Weighted cluster bounds for the t–J–V model on the chain at n = 3/8

Spin-½ electrons move on an infinite one-dimensional lattice, and the operators c are projected so that no site is doubly occupied. The bonds are j–(j+1). Each site has two bonds.

  H = Σ_bonds [−t T_ij + V n_i n_j + J(S_i·S_j − (1/4) n_i n_j)],

with T_ij = Σ_σ (c†_iσ c_jσ + h.c.), n_i = n_i↑ + n_i↓ and S_i the spin at i. Here t = 1, V = 2 and J = 1.5. There are n = 3/8 electrons per site, and e is the ground-state energy per site. How well do clusters of 2 to 10 sites bound e from below?

Bounds are rounded outwards (lower ones down, upper ones up). Unless stated otherwise, gaps and percentages come from the printed numbers.

Single bonds. First write H as a sum of two-site operators h.
  1 per cell: h = −T_12 + 1.5 S_1·S_2 + 1.625 n_1 n_2. With N = 0 to 2 electrons the lowest levels are 0, −1 and 0.5.
A bond holds N = 3/4 on average, and the cheapest mixture has N = 0 and 1, with weights 1/4 and 3/4, so e ≥ 1/4 × (0) + 3/4 × (−1) = −0.7500.

Upper bounds come from trial states. Uncorrelated sites, filled at random, have energy 117/512. A Fermi sea with one fixed spin direction on each site (a net spin of 0.19 per site) gives e ≤ −0.4798. Matrix-product states of bond dimension 16, 40 and 100 give e ≤ −0.5474, −0.5485 and −0.5487. A gap is the distance from a lower bound to −0.5487, relative to the energy 117/512 + 0.5487 ≈ 0.7772 gained over the uncorrelated sites.

Anderson's clusters. Averaging a ground state over the lattice's symmetries keeps its energy and gives equivalent terms equal means. So if a cluster operator h has the same total coefficient, for each type of term, as one cell of H − μ Σ n_i, then e − 0.375μ = ⟨h⟩, which is at least the lowest level λ of h over all sectors of particle number and Sᶻ. Each bound has its own best μ, and a cluster's means refer to a mixture of the lowest states of h with the right density. The table gives the lower bound on e when each total is shared equally, and when the shares are optimized.
row | sites | bonds | largest sector | equal weights | optimized | gap | seconds
(a) | 0 1 2 | 2 | 6 | −0.6929 | −0.6740 | 16% | <0.1
(b) | 0 1 2 3 | 3 | 12 | −0.6203 | −0.6079 | 7.6% | <0.1
(c) | 0 1 2 3 4 | 4 | 30 | −0.6339 | −0.6029 | 7.0% | <0.1
(d) | 0 1 2 3 4 5 | 5 | 90 | −0.6042 | −0.5835 | 4.5% | 0.1
(e) | 0 1 2 3 4 5 6 | 6 | 210 | −0.5922 | −0.5722 | 3.0% | 0.2
(f) | 0 1 2 3 4 5 6 7 | 7 | 560 | −0.6017 | −0.5702 | 2.8% | 0.5
(g) | 0 1 2 3 4 5 6 7 8 | 8 | 1680 | −0.5840 | −0.5636 | 1.9% | 0.9
(h) | 0 1 2 3 4 5 6 7 8 9 | 9 | 4200 | −0.5839 | −0.5619 | 1.7% | 6
With equal weights (c) and (f) each lose to some smaller cluster. Optimized, (d) with 6 sites beats every equal-weight row.

Number the sites as listed, from 1. Row (a) has bonds 12 23. Its optimized weights, at μ = −0.08, round to
  h = −(T_12 + T_23)/2 + 1.5(S_1·S_2 + S_2·S_3)/2 + 1.625(n_1 n_2 + n_2 n_3)/2 − 0.17(n_1 + n_3)/2 + 0.25 n_2.
With 0, 1, 2, … electrons the lowest levels are about 0.00, −0.644, −0.643, 0.95. The proved minimum gives e ≥ −0.6442 − 0.08 × 0.375 = −0.6742. A separate certificate, not shown, has less rounded coefficients, and its own minimum over all particle numbers gives −0.6740.

Row (c) has bonds 12 23 34 45. Its optimized weights, at μ = −0.82, round to
  h = −0.29(T_12 + T_45)/2 − 0.71(T_23 + T_34)/2 + 0.78(S_1·S_2 + S_4·S_5)/2 + 0.72(S_2·S_3 + S_3·S_4)/2 + 0.78(n_1 n_2 + n_4 n_5)/2 + 0.845(n_2 n_3 + n_3 n_4)/2 + 0.14(n_1 + n_5)/2 + 0.4(n_2 + n_4)/2 + 0.28 n_3.
The levels are about 0.00, −0.295, −0.295, −0.12, 0.38, 1.72. The proved minimum gives e ≥ −0.2955 − 0.82 × 0.375 = −0.6030. A separate certificate with less rounded coefficients gives −0.6029.

Row (d) has bonds 12 23 34 45 56. Its optimized weights, at μ = −0.3, round to
  h = −0.213(T_12 + T_56)/2 − 0.482(T_23 + T_45)/2 − 0.305 T_34 + 0.638(S_1·S_2 + S_5·S_6)/2 + 0.632(S_2·S_3 + S_4·S_5)/2 + 0.23 S_3·S_4 + 0.567(n_1 n_2 + n_5 n_6)/2 + 0.711(n_2 n_3 + n_4 n_5)/2 + 0.347 n_3 n_4 − 0.036(n_1 + n_6)/2 + 0.114(n_2 + n_5)/2 + 0.222(n_3 + n_4)/2.
The levels are about 0.00, −0.35, −0.471, −0.471, −0.34, 0.19, 1.18. The proved minimum gives e ≥ −0.4710 − 0.3 × 0.375 = −0.5835.

Row (g) has bonds 12 23 34 45 56 67 78 89. In its certificate, at μ = −0.38, h is the sum over rows of the coefficient times the average of the operators.
operators | equal share | mean at equal shares (uncertified) | optimized coefficient, rounded
T_ij, total −1:
  T_12, T_89 | 1/4 | 0.74 | −0.07
  T_23, T_78 | 1/4 | 0.58 | −0.2
  T_34, T_67 | 1/4 | 0.52 | −0.33
  T_45, T_56 | 1/4 | 0.59 | −0.4
S_i·S_j, total 1.5:
  S_1·S_2, S_8·S_9 | 1/4 | −0.01 | 0.13
  S_2·S_3, S_7·S_8 | 1/4 | −0.04 | 0.31
  S_3·S_4, S_6·S_7 | 1/4 | −0.03 | 0.48
  S_4·S_5, S_5·S_6 | 1/4 | −0.02 | 0.58
n_i n_j, total 1.625:
  n_1 n_2, n_8 n_9 | 1/4 | 0.01 | 0.15
  n_2 n_3, n_7 n_8 | 1/4 | 0.06 | 0.325
  n_3 n_4, n_6 n_7 | 1/4 | 0.04 | 0.52
  n_4 n_5, n_5 n_6 | 1/4 | 0.04 | 0.63
n_i, total 0.38:
  n_1, n_9 | 2/9 | 0.34 | 0
  n_2, n_8 | 2/9 | 0.46 | 0.05
  n_3, n_7 | 2/9 | 0.33 | 0.1
  n_4, n_6 | 2/9 | 0.37 | 0.15
  n_5 | 1/9 | 0.37 | 0.08
The levels are about 0.00, −0.26, −0.390, −0.422, −0.420, −0.37, −0.23, 0.06, 0.56, 1.33. The proved minimum gives e ≥ −0.4219 − 0.38 × 0.375 = −0.5644. A separate certificate with less rounded coefficients gives −0.5636. Equal weights let ⟨T_12⟩ exceed ⟨T_34⟩ by 0.22, and the optimum brings both to about 0.59.

Reweighting (g) gains 0.0204, or 58% of its gap at equal weights. By the unrounded bounds of separate runs, reweighting only T_ij gives 51% of that gain, only n_i n_j gives 25%, only n_i gives 23% and only S_i·S_j gives 22%. Reweighting all but T_ij gives 62%, all but n_i n_j gives 93%, all but n_i gives 90% and all but S_i·S_j gives 95%.

The gap 0.0149 of (g) splits among the terms of H by the difference of their uncertified means:
term | coefficient per site | mean in the bound | in the best trial state | part of the gap
T_ij | −1 | 0.5909 | 0.5794 | 0.0115
S_i·S_j | 1.5 | −0.0249 | −0.0244 | 0.0008
n_i n_j | 1.625 | 0.0398 | 0.0414 | 0.0026

Result: −0.5619 ≤ e ≤ −0.5487, a gap of 1.7%. The lower bound comes from row (h), by a separate certificate that is not shown. The best mean-field energy found, −0.4798, is too high by 0.0689 to 0.0821.